Band minimum with Rashba spin–orbit coupling and a Zeeman term, in a square lattice with plane group p4gm

A spin-½ particle in the infinite plane has H = p² + 0.3 p₁σy − 0.3 p₂σx + 0.05 σz + V, where p₁ and p₂ are the components of −i∇ along ∇x and across it (on the side of ∇y), and

V = −0.8 C₁ + 0.1 C₂
C₁ = cos x cos y
C₂ = sin 3x sin 2y − sin 2x sin 3y

Lengths are in units of a/2π and energies of (2πħ/a)²/2m, for a square of side a. Reciprocal vectors G = (h, j) have integer entries, and |G|² = h² + j². Bound its least energy E₁ over all Bloch vectors.

Bounds are rounded outwards (lower ones down, upper ones up), and squared distances are rounded up. Percentages come from the printed numbers.

Term by term V ≥ −(0.8×1 + 0.1×2) = −1, and subdividing the cell proves V ≥ v = −0.801. First bound E₀, the least energy of p² + V, whose eigenfunction is positive and so fully symmetric.

function | t = p² | mean square
f₁ = 1 | 0 | 1
f₂ = cos x cos y | 2 | 1/4
f₃ = cos 2x + cos 2y | 4 | 1
f₄ = sin 2x sin y − sin x sin 2y | 5 | 1/2
f₅ = cos 2x cos 2y | 8 | 1/4
f₆ = sin 3x sin 2y − sin 2x sin 3y | 13 | 1/2
f₇ = sin 4x sin y − sin x sin 4y | 17 | 1/2
f₈ = sin 4x sin 3y − sin 3x sin 4y | 25 | 1/2

C₁f₁ = f₂
C₂f₁ = f₆
Vf₁ = −0.8 f₂ + 0.1 f₆
C₁f₂ = (1/4) f₁ + (1/4) f₃ + (1/4) f₅
C₂f₂ = (1/4) f₄ − (1/4) f₆ + (1/4) f₇ + (1/4) f₈
Vf₂ = −0.2 f₁ − 0.2 f₃ + 0.025 f₄ − 0.2 f₅ − 0.025 f₆ + 0.025 f₇ + 0.025 f₈

Orthogonal to f₁ and f₂, p² + V ≥ t + v ≥ 4 − 0.801 = 3.199. So E = −0.08 is a lower bound if the Schur complement of p² + V − E on f₁ and f₂ is nonnegative. Each other function lowers that by at most the product of its couplings over t + v − E, which leaves [[a, b], [b, c]], with
a = 0.08 − 0.005/12.279 ≥ 0.0795
c = 0.52 − 0.04/3.279 − 0.0003125/4.279 − 0.01/7.279 − 0.0003125/12.279 − 0.0003125/16.279 − 0.0003125/24.279 ≥ 0.5062
|b| = |−0.2 + 0.00125/12.279| ≤ 0.1999
As a > 0 and ac ≥ b², E₀ ≥ −0.08. From above, f₁ + u f₂ has energy (−0.4 u + 0.5 u²)/(1 + 0.25 u²), and u = 0.39 gives E₀ ≤ −0.077. More functions give −0.07896 ≤ E₀ ≤ −0.07895.

Without V the least energy is min [p² − √(0.09 p² + 0.0025)] = −0.05, so E₁ ≥ −0.8510. Multiplying the minimizing spinor plane wave by that eigenfunction gives E₁ ≤ E₀ − 0.05 ≤ −0.1289. Completing squares, H = (p₁ + 0.15σy)² + (p₂ − 0.15σx)² − 0.045 + 0.05σz + V. A gauge field, even a matrix one, can't bring the kinetic energy below that of the spinor's modulus, so this diamagnetic inequality gives E₁ ≥ E₀ − 0.045 − 0.05 ≥ −0.1740. Or give a share s of p² to the spin terms and the rest to V, and add the two parts' least energies. These rows include the best of s = 0.1, 0.2, …, 0.9:

s | spin part ≥ | lattice part ≥ | E₁ ≥
0.1 | −0.2278 | −0.0874 | −0.3152
0.3 | −0.0834 | −0.1109 | −0.1943
0.5 | −0.0589 | −0.1507 | −0.2096

V's symmetries, with the spin turned to match and time reversed for each reflection, leave 1/8 of the zone, a triangle with corners Γ = (0, 0), X = (1/2, 0) and M = (1/2, 1/2). Keep 138 spinor waves, and use H ≥ p² − 0.3 |p| − 0.851 on the rest, with |p| ≥ |G| − max |k|, in a Schur complement at energy 0.5, to get a lower matrix. Cut the domain into cells, and let μ be the lower matrix's least eigenvalue at k, which is at most the lowest band there. For any point c, μ − |k − c|² is concave in k, so its least value at the corners bounds the whole cell. With rounded entries, eight triangles give E₁ ≥ −0.1332:

corners | μ there | c | squared distance to c | least difference
Γ, (1/16, 0), (1/32, 1/32) | −0.1323, −0.1317, −0.1320 | (0.03, 0) | 0.0009, 0.0011, 0.0010 | −0.1332
(1/32, 1/32), (1/16, 0), (1/16, 1/16) | −0.1320, −0.1317, −0.1309 | (0.05, 0.02) | 0.0005, 0.0006, 0.0020 | −0.1329
(1/16, 0), (1/8, 0), (1/16, 1/16) | −0.1317, −0.1289, −0.1309 | (0.07, 0.02) | 0.0005, 0.0035, 0.0019 | −0.1328
(1/16, 1/16), (1/8, 0), (1/8, 1/8) | −0.1309, −0.1289, −0.1237 | (0.09, 0.04) | 0.0013, 0.0029, 0.0085 | −0.1322
(1/8, 0), (1/4, 0), (1/8, 1/8) | −0.1289, −0.1106, −0.1237 | (0.12, 0.04) | 0.0017, 0.0185, 0.0073 | −0.1310
(1/8, 1/8), (1/4, 0), (1/4, 1/4) | −0.1237, −0.1106, −0.0776 | (0.16, 0.09) | 0.0025, 0.0162, 0.0337 | −0.1268
(1/4, 0), X, (1/4, 1/4) | −0.1106, −0.0026, −0.0776 | (0.25, 0.06) | 0.0036, 0.0661, 0.0361 | −0.1142
(1/4, 1/4), X, M | −0.0776, −0.0026, 0.1206 | (0.3, 0.2) | 0.0050, 0.0800, 0.1300 | −0.0826

Ritz's value at Γ gives E₁ ≤ −0.132292. The slack is the distance to the best upper bound, as a share of E₀ − E₁ ≈ 0.0533. Now bisect the worst cell repeatedly, each half keeping its parent's bound if that is better. Here the corner values and distances aren't rounded.

method | E₁ ≥ | slack | time
diamagnetic | −0.1740 | 78% | –
sharing, s = 0.3 | −0.1943 | 116% | –
one triangle | −0.1629 | 57% | 23 ms
eight triangles | −0.13298 | 1.3% | 0.3 s
30 triangles | −0.132298 | 0.011% | 0.99 s

So −0.132298 ≤ E₁ ≤ −0.132292. The spin terms gain between 1.06 and 1.07 times what they do without V. At other couplings:

spin–orbit terms times | E₀ − E₁ | without V | a near-best k
0.5 | [0.0508, 0.0509] | 0.0500 | (0, 0)
1 | [0.0533, 0.0534] | 0.0500 | (0, 0)
1.5 | [0.0682, 0.0683] | 0.0630 | (0.19, 0)